Contact forces on a line: energy bounds for ABC with masses 1 : 2 : 1

Particles on a continuous line, at zero total momentum, have H = Σpᵢ²/2mᵢ − Σgᵢⱼ δ(xᵢ − xⱼ), with ħ = 1, masses m_A = 1, m_B = 2 and m_C = 1, and couplings g_AC = 0, g_BC = 3 and g_AB = 1, 2 or 5. Bound the bottom E of the spectrum of ABC, and test its stability.

Bounds given as decimals are rounded outwards (lower ones down, upper ones up), and decimal values of ε down. Percentages come from the printed numbers.

Pairs. If the kinetic energy is shared out as Σaᵢⱼpᵢⱼ², with pᵢⱼ conjugate to xᵢ − xⱼ, each attractive pair contributes at least −g²/4a. With μ the reduced mass, the naive a = 1/(4μ) drops the pairs' overall motion, and Hall and Post's a = (mᵢ + mⱼ)/(2μΣm) does not. Their optimized version also mixes spectators' momenta into each pᵢⱼ (particles are numbered alphabetically). Percentages are gaps to the best upper bound, relative to its size.
For g_AB = 1, the attractive pairs AB and BC get a = (3/8, 3/8) and E ≥ −2/3 − 6 = −20/3 (98%), or a = (9/16, 9/16) and E ≥ −4/9 − 4 = −40/9 (32%). With p₁₂ = (p₁ − p₂)/2 − (289/628)p₃ and p₂₃ = (p₂ − p₃)/2 + (17/84)p₁, the shares can be a = (0.6828, 0.7489), rounded down, and E ≥ −3.371 (0.36%).
For g_AB = 2, the attractive pairs AB and BC get a = (3/8, 3/8) and E ≥ −8/3 − 6 = −26/3 (97%), or a = (9/16, 9/16) and E ≥ −16/9 − 4 = −52/9 (31%). With p₁₂ = (p₁ − p₂)/2 − (163/420)p₃ and p₂₃ = (p₂ − p₃)/2 + (55/204)p₁, the shares can be a = (0.7101, 0.7410), rounded down, and E ≥ −4.445 (1.0%).
For g_AB = 5, the attractive pairs AB and BC get a = (3/8, 3/8) and E ≥ −50/3 − 6 = −68/3 (97%), or a = (9/16, 9/16) and E ≥ −100/9 − 4 = −136/9 (31%). With p₁₂ = (p₁ − p₂)/2 − (11/43)p₃ and p₂₃ = (p₂ − p₃)/2 + (29/72)p₁, the shares can be a = (0.7433, 0.7054), rounded down, and E ≥ −11.60 (0.89%).

Orderings. Cut space into the orderings of the particles, and split each contact's g into shares y and y′ for the two orderings that meet there. In one ordering, give the particles numbers u that step up by y from left to right. Completing the squares |∂ᵢΨ + 2mᵢuᵢΨ|², with Σmu shifted to 0, absorbs those shares and leaves the energy ε = −2[Σmu² − (Σmu)²/Σm], so E ≥ min ε. One choice is y = g/2. Another is Barta's, 2mᵢuᵢ = −∂ᵢ ln ψ for ψ = exp(−Σκᵢⱼ|xᵢ − xⱼ|) with κ = μg, and then ε is ψ's local energy. Mirror images are counted together.
For g_AB = 1, κ = 2/3 (AB), 0 (AC) and 2 (BC).
ordering | ε for y = g/2 | 2mu from ψ | its ε
ABC | −9/2 | −2/3, −4/3, 2 | −8/3
ACB | −9/2 | −2/3, −2, 8/3 | −4
BAC | −1/2 | −8/3, 2/3, 2 | −4
Halving is limited by ABC, where u = (0, 1/2, 2) and E ≥ −2[9/2 − 3²/4] = −9/2 (34%). Barta's choice is limited by ACB, and gives E ≥ −4 (19%).
For g_AB = 2, κ = 4/3 (AB), 0 (AC) and 2 (BC).
ordering | ε for y = g/2 | 2mu from ψ | its ε
ABC | −51/8 | −4/3, −2/3, 2 | −3
ACB | −9/2 | −4/3, −2, 10/3 | −17/3
BAC | −2 | −10/3, 4/3, 2 | −17/3
Halving is limited by ABC, where u = (0, 1, 5/2) and E ≥ −2[33/4 − (9/2)²/4] = −51/8 (45%). Barta's choice is limited by ACB, and gives E ≥ −17/3 (29%).
For g_AB = 5, κ = 10/3 (AB), 0 (AC) and 2 (BC).
ordering | ε for y = g/2 | 2mu from ψ | its ε
ABC | −33/2 | −10/3, 4/3, 2 | −8
ACB | −9/2 | −10/3, −2, 16/3 | −44/3
BAC | −25/2 | −16/3, 10/3, 2 | −44/3
Halving is limited by ABC, where u = (0, 5/2, 4) and E ≥ −2[57/2 − 9²/4] = −33/2 (44%). Barta's choice is limited by ACB, and gives E ≥ −44/3 (28%).

Best shares. Maximizing min ε, with y + y′ ≥ g at each contact, is a convex problem, whose solution is rounded here. The last column compares its multipliers with the orderings' probabilities in the best one-term trial state, each rounded so that they add up to 1. For g_AB = 1:
ordering | y | ε | probability
ABC | 0.05, 1.48 | −3.364 | 0.446 / 0.479
ACB | −0.57, 1.52 | −3.376 | 0.406 / 0.387
BAC | 0.95, 0.57 | −3.376 | 0.148 / 0.134
So E ≥ −3.376, and with six decimals in y, E ≥ −3.370 (0.33%, 0.05 s).
For g_AB = 2:
ordering | y | ε | probability
ABC | 0.654, 1.389 | −4.444 | 0.420 / 0.464
ACB | −0.266, 1.611 | −4.440 | 0.342 / 0.319
BAC | 1.346, 0.266 | −4.446 | 0.238 / 0.217
So E ≥ −4.446, and with six decimals in y, E ≥ −4.443 (0.95%, 0.01 s).
For g_AB = 5:
ordering | y | ε | probability
ABC | 2.35, 0.89 | −11.57 | 0.423 / 0.468
ACB | 0.54, 2.11 | −11.63 | 0.223 / 0.202
BAC | 2.65, −0.54 | −11.63 | 0.354 / 0.330
So E ≥ −11.63, and with six decimals in y, E ≥ −11.597 (0.86%, 0.04 s).

Upper bounds. The state exp(−Σ c × gap between neighbours) is continuous if each rate c depends only on the two groups that the gap separates, and an ordering then has weight Π1/c, as does its mirror image.
For g_AB = 1, ψ has c = 2/3 (A|BC), 8/3 (B|AC) and 2 (C|AB), and the weighted mean of its ε gives E ≤ −10/3. Rates (0.73, 2.6, 2.1) give −3.350, and a sum of six such terms gives −3.359 (0.8 s).
For g_AB = 2, ψ has c = 4/3 (A|BC), 10/3 (B|AC) and 2 (C|AB), and the weighted mean of its ε gives E ≤ −13/3. Rates (1.5, 3.2, 2.2) give −4.376, and a sum of six such terms gives −4.401 (0.8 s).
For g_AB = 5, ψ has c = 10/3 (A|BC), 16/3 (B|AC) and 2 (C|AB), and the weighted mean of its ε gives E ≤ −34/3. Rates (3.6, 5.1, 2.2) give −11.443, and a sum of six such terms gives −11.498 (0.7 s).

Result. The same method bounds the fragments, whose energies are the break-up thresholds. For g_AB = 1, −3.370 ≤ E ≤ −3.359. The thresholds obey E(BC) ≥ −3, E(AB) ≥ −1/3 and E(AC) ≥ 0, so ABC is stable by at least 0.35. For g_AB = 2, −4.443 ≤ E ≤ −4.401. The thresholds obey E(BC) ≥ −3, E(AB) ≥ −4/3 and E(AC) ≥ 0, so ABC is stable by at least 1.4. For g_AB = 5, −11.597 ≤ E ≤ −11.498. The thresholds obey E(AB) ≥ −25/3, E(BC) ≥ −3 and E(AC) ≥ 0, so ABC is stable by at least 3.1.